A Jastrow factor for the transverse-field Ising model on an open chain of six sites

Each site has a spin ½ with Pauli matrices X, Y, Z, and a string is a product of these. Enclose the lowest eigenvalue E₀ of
  (a) H = −Z₁Z₂ + 2Z₂Z₃ − Z₃Z₄ + 2Z₄Z₅ − Z₅Z₆ − 2X₁ − 5X₂ − 2X₃ − 2X₄ − 5X₅ − 2X₆
  (b) H = Z₁Z₂ − 2Z₂Z₃ + Z₃Z₄ − 2Z₄Z₅ + Z₅Z₆ − 4X₁ − X₂ − 2X₃ − 2X₄ − X₅ − 4X₆

Bounds are rounded outwards (lower ones down, upper ones up). Percentages come from the rounded numbers as printed.

(a) Call a bond broken if its ZZ term is positive, and let ψ be the product of a factor x for each broken bond. No off-diagonal element of H is positive, so the least value of Hψ/ψ is a lower bound (Barta). Flipping a spin multiplies ψ by x for each of its bonds that breaks, and by 1/x for each that heals. Divide the size of each ZZ coupling into shares for its first and second site. Then Hψ/ψ is a sum over sites of a field term, the coefficient of X times those factors, and a bond term, the shares of the broken bonds minus those of the others. Each site can be minimized separately. Take
bond | x | shares of its two sites
1–2 | 4/5 | 1/4, 3/4
2–3 | 3/4 | 3/2, 1/2
3–4 | 4/5 | 1/2, 1/2
4–5 | 3/4 | 1/2, 3/2
5–6 | 4/5 | 3/4, 1/4
Each line names a site's bonds, and gives its field term plus its bond term for every pattern, in binary order with 1 for broken (00, 01, 10, 11 for two bonds):
  sites 1 (1–2) and 6 (5–6), x = (4/5), shares (1/4): −8/5 − 1/4, −5/2 + 1/4; least −9/4
  site 2 (1–2, 2–3), x = (4/5, 3/4), shares (3/4, 3/2): −3 − 9/4, −16/3 + 3/4, −75/16 − 3/4, −25/3 + 9/4; least −73/12
  site 3 (2–3, 3–4), x = (3/4, 4/5), shares (1/2, 1/2): −6/5 − 1, −15/8, −32/15, −10/3 + 1; least −7/3
  site 4 (3–4, 4–5), x = (4/5, 3/4), shares (1/2, 1/2): −6/5 − 1, −32/15, −15/8, −10/3 + 1; least −7/3
  site 5 (4–5, 5–6), x = (3/4, 4/5), shares (3/2, 3/4): −3 − 9/4, −75/16 − 3/4, −16/3 + 3/4, −25/3 + 9/4; least −73/12
So E₀ ≥ −9/4 − 73/12 − 7/3 − 7/3 − 73/12 − 9/4 = −64/3 ≥ −21.3334.

For an upper bound, take these blocks side by side (unnormalized, with Z = 1 on ↑):
  4|↑↑↑⟩ + 6|↑↑↓⟩ + 5|↑↓↑⟩ + 4|↑↓↓⟩ + 4|↓↑↑⟩ + 5|↓↑↓⟩ + 6|↓↓↑⟩ + 4|↓↓↓⟩ on sites 1, 2 and 3, with ⟨X₁⟩ = 92/93, ⟨X₂⟩ = ⟨X₃⟩ = 88/93, ⟨Z₃⟩ = 0, ⟨Z₁Z₂⟩ = 11/93, ⟨Z₂Z₃⟩ = −29/93
  4|↑↑↑⟩ + 4|↑↑↓⟩ + 5|↑↓↑⟩ + 6|↑↓↓⟩ + 6|↓↑↑⟩ + 5|↓↑↓⟩ + 4|↓↓↑⟩ + 4|↓↓↓⟩ on sites 4, 5 and 6, with ⟨X₄⟩ = ⟨X₅⟩ = 88/93, ⟨Z₄⟩ = 0, ⟨X₆⟩ = 92/93, ⟨Z₄Z₅⟩ = −29/93, ⟨Z₅Z₆⟩ = 11/93
A term's mean is the product of its parts' means in the blocks. This gives ⟨H⟩ = −11/93 + 2·(−29/93) + 2·(−29/93) − 11/93 − 2·(92/93) − 5·(88/93) − 2·(88/93) − 2·(88/93) − 5·(88/93) − 2·(92/93) = −1738/93 ≤ −18.6881.

Hence −21.3334 ≤ E₀ ≤ −18.6881, a gap of 14% of the trial energy's depth below the spectrum's mean (at 0). Numerically (uncertified) E₀ ≈ −18.8474, so the lower bound has 94% of the slack.

(b) Take
bond | x | shares of its two sites
1–2 | 4/5 | 3/4, 1/4
2–3 | 1/2 | 3/4, 5/4
3–4 | 6/7 | 1/2, 1/2
4–5 | 1/2 | 5/4, 3/4
5–6 | 4/5 | 1/4, 3/4
The site terms are
  sites 1 (1–2) and 6 (5–6), x = (4/5), shares (3/4): −16/5 − 3/4, −5 + 3/4; least −17/4
  site 2 (1–2, 2–3), x = (4/5, 1/2), shares (1/4, 3/4): −2/5 − 1, −8/5 + 1/2, −5/8 − 1/2, −5/2 + 1; least −3/2
  site 3 (2–3, 3–4), x = (1/2, 6/7), shares (5/4, 1/2): −6/7 − 7/4, −7/6 − 3/4, −24/7 + 3/4, −14/3 + 7/4; least −35/12
  site 4 (3–4, 4–5), x = (6/7, 1/2), shares (1/2, 5/4): −6/7 − 7/4, −24/7 + 3/4, −7/6 − 3/4, −14/3 + 7/4; least −35/12
  site 5 (4–5, 5–6), x = (1/2, 4/5), shares (3/4, 1/4): −2/5 − 1, −5/8 − 1/2, −8/5 + 1/2, −5/2 + 1; least −3/2
So E₀ ≥ −17/4 − 3/2 − 35/12 − 35/12 − 3/2 − 17/4 = −52/3 ≥ −17.3334.

For an upper bound, take these blocks side by side:
  5|↑↑↑⟩ + 3|↑↑↓⟩ + 3|↑↓↑⟩ + 6|↑↓↓⟩ + 6|↓↑↑⟩ + 3|↓↑↓⟩ + 3|↓↓↑⟩ + 5|↓↓↓⟩ on sites 1, 2 and 3, with ⟨X₁⟩ = 78/79, ⟨X₂⟩ = ⟨X₃⟩ = 66/79, ⟨Z₃⟩ = 0, ⟨Z₁Z₂⟩ = −11/79, ⟨Z₂Z₃⟩ = 43/79
  5|↑↑↑⟩ + 6|↑↑↓⟩ + 3|↑↓↑⟩ + 3|↑↓↓⟩ + 3|↓↑↑⟩ + 3|↓↑↓⟩ + 6|↓↓↑⟩ + 5|↓↓↓⟩ on sites 4, 5 and 6, with ⟨X₄⟩ = ⟨X₅⟩ = 66/79, ⟨Z₄⟩ = 0, ⟨X₆⟩ = 78/79, ⟨Z₄Z₅⟩ = 43/79, ⟨Z₅Z₆⟩ = −11/79
This gives ⟨H⟩ = −11/79 − 2·(43/79) − 2·(43/79) − 11/79 − 4·(78/79) − 66/79 − 2·(66/79) − 2·(66/79) − 66/79 − 4·(78/79) = −1214/79 ≤ −15.3670.

Hence −17.3334 ≤ E₀ ≤ −15.3670, a gap of 13% of the trial energy's depth below the spectrum's mean (at 0). Numerically E₀ ≈ −15.6119, so the lower bound has 88% of the slack.